The hyperfine ground state of a vacancy with 21 nuclei

A spin 1/2, S₁, has H = Σ A S₁·I (model values, MHz) with 3 × ¹¹B (I = 3/2, A = 40), 6 × ¹⁴N (I = 1, A = 30), 3 × ¹⁴N (I = 1, A = 5), 3 × ¹¹B (I = 3/2, A = 2) and 6 × ¹⁴N (I = 1, A = −60). Bound the lowest energy E₀.

Bounds are rounded outwards (lower ones down, upper ones up), term by term in the sums for δ. Errors come from the printed bounds.

E₀ is at least the sum of the minima of H's parts, and for spins a ≤ b a dot product lies between −a(b+1) and ab. Nucleus by nucleus, E₀ ≥ −3×40×(1/2)×(3/2 + 1) − 6×30×(1/2)×(1 + 1) − 3×5×(1/2)×(1 + 1) − 3×2×(1/2)×(3/2 + 1) − 6×60×(1/2)×1 = −532.5.

Call the groups' total spins S₂ to S₆. A star of bonds has no sign problem, so by Perron–Frobenius the ground state has each at its largest size, K = 3×3/2 = 9/2 for S₂, 6×1 = 6 for S₃, 3×1 = 3 for S₄, 3×3/2 = 9/2 for S₅ and 6×1 = 6 for S₆. Lieb–Mattis gives its total spin, S = |9/2 + 6 + 3 + 9/2 − 6 − 1/2| = 23/2. The collinear state gives E₀ ≤ −(1/2)×(40×9/2 + 30×6 + 5×3 + 2×9/2 + 60×6) = −372, and group by group E₀ ≥ −40×(1/2)×(9/2 + 1) − 30×(1/2)×(6 + 1) − 5×(1/2)×(3 + 1) − 2×(1/2)×(9/2 + 1) − 60×(1/2)×6 = −410.5.

Slice the couplings into nested layers, each with one coupling to a sum of spins S(…):
  10 S₁·S₂ ≥ −10×(1/2)×(9/2 + 1) = −27.5
  25 S₁·S(2,3) ≥ −25×(1/2)×(21/2 + 1) = −143.75
  3 S₁·S(2,3,4) ≥ −3×(1/2)×(27/2 + 1) = −21.75
  2 S₁·S(2,3,4,5) ≥ −2×(1/2)×(18 + 1) = −19
  −60 S₁·S₆ ≥ −60×(1/2)×6 = −180
So E₀ ≥ −392.

The negative couplings give at least −180, and the positive ones can be treated better. For spin 1/2 and A > 0 the ground state has every group up and the central spin down, mixed with single flip-flops. Its energy is −ΣAK/2 − δ, where the secular equation reads δ = Σ A²K/(2ΣAK + 2δ − A). Here 2ΣAK = 768 and A²K = 40²×9/2 = 7200, 30²×6 = 5400, 5²×3 = 75, 2²×9/2 = 18. The right side falls with δ, so upper and lower bounds alternate, starting from half the largest A:
  δ ≤ 20 gives δ ≥ 7200/768 + 5400/778 + 75/803 + 18/806 ≥ 9.37 + 6.94 + 0.09 + 0.02 = 16.42
  δ ≥ 16.42 gives δ ≤ 7200/760.84 + 5400/770.84 + 75/795.84 + 18/798.84 ≤ 9.47 + 7.01 + 0.1 + 0.03 = 16.61
  δ ≤ 16.61 gives δ ≥ 7200/761.22 + 5400/771.22 + 75/796.22 + 18/799.22 ≥ 9.458 + 7.001 + 0.094 + 0.022 = 16.575
  δ ≥ 16.575 gives δ ≤ 7200/761.15 + 5400/771.15 + 75/796.15 + 18/799.15 ≤ 9.46 + 7.003 + 0.095 + 0.023 = 16.581
So E₀ ≥ −180 − (768/4 + 16.581) = −388.581.

From above, couple spins of sizes a and b to c (a ⊗ b → c), step by step. In a coupled state Sᵢ acts as gᵢS(X) (projection theorem), with g = 1 at first. Joining X to Y adds the energy G times the product S(X)·S(Y), where G = Σ A gᵢgⱼ over the bonds between them:
  Align S(1,6) to 13/2: g = 1/13 for spin 1/2 and 12/13 for spin 6, inner bonds −60×3 = −180.
  Align S(2,3) to 21/2: g = 3/7 for spin 9/2 and 4/7 for spin 6.
  Align S(4,5) to 15/2: g = 2/5 for spin 3 and 3/5 for spin 9/2.
  S(1,6) with S(2,3), 13/2 ⊗ 21/2 → 4: product (20 − 48.75 − 120.75)/2 = −74.75, G = 40×(1/13)×(3/7) + 30×(1/13)×(4/7) = 240/91, energy −1380/7; g scales by (48.75 − 74.75)/20 = −13/10 and 23/10.
  S(1,2,3,6) with S(4,5), 4 ⊗ 15/2 → 23/2: product (143.75 − 20 − 63.75)/2 = 30, G = 5×(−1/10)×(2/5) + 2×(−1/10)×(3/5) = −0.32, energy −9.6.
So E₀ ≤ −180 − 1380/7 − 9.6 = −13536/35, with S = 23/2.

Diagonalizing 3762 states certifies −387.87 ≤ E₀ ≤ −387.86 MHz. Measured from the upper end, and relative to the 15.86 that it gains below the collinear state, the errors are 912% for nuclei, 143% for groups, 26% for layers, 4.5% for δ and 7.0% for the coupled state. At total Sᶻ = 23/2, ⟨Sᶻ⟩ ≈ −0.433 for S₁, 4.126 for S₂, 5.587 for S₃, 2.976 for S₄, 4.493 for S₅ and −5.248 for S₆, which add up to it apart from rounding.